Sum-rule bounds on the π polarizability of cis-hex-3-ene-1,5-diyne

cis-Hex-3-ene-1,5-diyne, C₆H₄, has the SMILES C#C/C=C\C#C, whose order numbers its heavy atoms. It is held planar, with these (y, z) in Å and their images under y → −y: C1 (2.23, −1.06), C2 (1.50, −0.10), C3 (0.68, 1.06), H on C1 (2.86, −1.92). The other hydrogens lie on the outer bisectors, with C–H = 1.09 Å. Ĥ is the Coulomb Hamiltonian of 6 π electrons (34 more are frozen) in 6 orbitals: π₁² π₂² π₃² of Hartree–Fock (RHF) in cc-pVDZ, and the 3 virtual π combinations closest to the STO-3G space. Its rounded integrals define a finite-basis problem, not the continuum one. Energies are in Eh, with totals counted from E(RHF) = −229.400 Eh. The Fock levels are π₁ −0.492 (25% each on C3 and C4), π₂ −0.419 (26% each on C2 and C5), π₃ −0.324 (22% each on C3 and C4), π₄ 0.165 (30% each on C3 and C4), π₅ 0.375 (25% each on C2 and C5) and π₆ 0.464 (20% each on C2 and C5). Percentages are uncertified weights of orbitals on atoms and, below, of vectors in excitations i → a of the RHF determinant (only the largest are listed).

ψ is the lowest of 92 ¹A₁ states (in C₂v). An excited state n, at ω above it, has strength s = |⟨n|Y|ψ⟩|², where Y sums the electrons' coordinates. Bound α_yy = 2Σs/ω, and likewise α_zz, in atomic units, from the sums m_k = Σsωᵏ, which are expectation values in ψ, and a sharp floor under ω. Bounds are rounded outwards. Widths are taken from the printed bounds; other table entries, intermediate steps and diagnostics use unrounded values.

Y takes ψ into 83 excited ¹B₂ states, as 84% π₃ → π₄ and 6.7% π₂ → π₅. The lowest (69% π₃ → π₄) has ω ≥ Δ = 0.346. Both ψ and Δ come from an untimed diagonalization, and are then verified. The sums are m₀ = 4.76970, m₁ = 1.79810, m₂ = 0.705242 and m₃ = 0.295446. Putting every ω at Δ gives Unsöld's α_yy ≤ 2m₀/Δ = 9.5394/0.346 ≈ 27.6. The mean is a₁ = m₁/m₀ = 0.37698, so by convexity α_yy ≥ 9.5394/0.37698 ≈ 25.30. With the variance b₁² = m₂/m₀ − a₁² ≈ 0.00574, the worst case is a 2×2 matrix with elements a₁, b₁ and a* that has one level at Δ. That needs a* = 0.346 + 0.00574/(0.37698 − 0.346) ≈ 0.5313, so α_yy ≤ 9.5394/(0.37698 − 0.00574/0.5313) ≈ 26.06. From m₃ the true element is a₂ ≈ 0.7030, and 9.5394/(0.37698 − 0.00574/0.7030) ≈ 25.865 is a lower bound again. In general the sums through m_2k fix k Lanczos steps, and α_yy = 2m₀/(a₁ − b₁²/(a₂ − b₂²/…)). As the derivatives of 1/ω alternate in sign, this is too low when cut off after a_k (Gauss), and too high when closed by the a* that puts a pole at Δ (Radau):
k | a_k | b_k | a* | α_yy ≥ | ≤ | width/middle
1 | 0.3770 | 0.07578 | 0.5313 | 25.30 | 26.06 | 3.0%
2 | 0.7030 | 0.2115 | 0.6065 | 25.865 | 25.933 | 0.26%
3 | 1.058 | 0.3700 | 0.6492 | 25.9017 | 25.9116 | 0.038%
4 | 1.149 | 0.4794 | 0.8059 | 25.9067 | 25.9087 | 0.0077%

The 4 steps take 0.2 ms. At k = 2, Gauss puts the rounded strengths 4.547 at 0.360 and 0.222 at 0.720, and Radau 3.734 at 0.346, 0.969 at 0.462 and 0.067 at 0.879. The uncertified spectrum's main lines are 2.85 at 0.346 (69% π₃ → π₄), 1.61 at 0.380 (29% π₁ → π₄) and 0.212 at 0.601 (82% π₂ → π₅). Radau's pole at Δ gives 83% of its bound, and the real level 64% of α_yy. The upper side has 36% of the unrounded slack. The oscillator strengths sum to 2m₁ = 3.60, against 6 active electrons.

Z takes ψ into 91 excited ¹A₁ states, as 47% π₃ → π₅ and 42% π₂ → π₄. The lowest (40% π₂ → π₄) has ω ≥ Δ = 0.336. Here m₀ = 3.279, so α_zz ≤ 6.559/0.336 ≈ 19.6, and then:
k | a_k | b_k | a* | α_zz ≥ | ≤ | width/middle
1 | 0.5073 | 0.06305 | 0.3592 | 12.92 | 13.22 | 2.3%
2 | 0.6469 | 0.3294 | 0.7133 | 13.087 | 13.137 | 0.38%
3 | 1.051 | 0.4167 | 0.8500 | 13.1178 | 13.1271 | 0.071%

By each table's last row, the difference α_yy − α_zz lies in [12.7796, 12.7909], and its sign is settled at k = 1. At a frequency ν < 0.346, 2/ω becomes 1/(ω − ν) + 1/(ω + ν). At k = 4, the ν² coefficient of α_yy lies in [198.17, 198.43], and α_yy(ν) in:
ν | k = 1 | k = 2 | k = 4
0.1 | [27.2, 28.3] | [27.98, 28.11] | [28.0566, 28.0623]
0.21 | [36.6, 40.3] | [38.91, 39.63] | [39.268, 39.339]
0.31 | [78.1, 123.3] | [98.0, 117.3] | [104.6, 110.3]

Changing C3–C4 from 1.36 Å (moving its two sides rigidly), with new orbitals:
C3–C4 | Δ | m₀ | a₁ | b₁ | α_yy at k = 1 | at k = 4
1.20 Å | 0.388 | 4.352 | 0.4189 | 0.0805 | [20.77, 21.33] | [21.2577, 21.2588]
1.50 Å | 0.312 | 5.031 | 0.3528 | 0.0798 | [28.5, 29.7] | [29.3686, 29.3724]
1.60 Å | 0.290 | 5.143 | 0.3414 | 0.0844 | [30.1, 31.7] | [31.2005, 31.2064]

So α_yy rises at each step from 1.20 Å to 1.60 Å.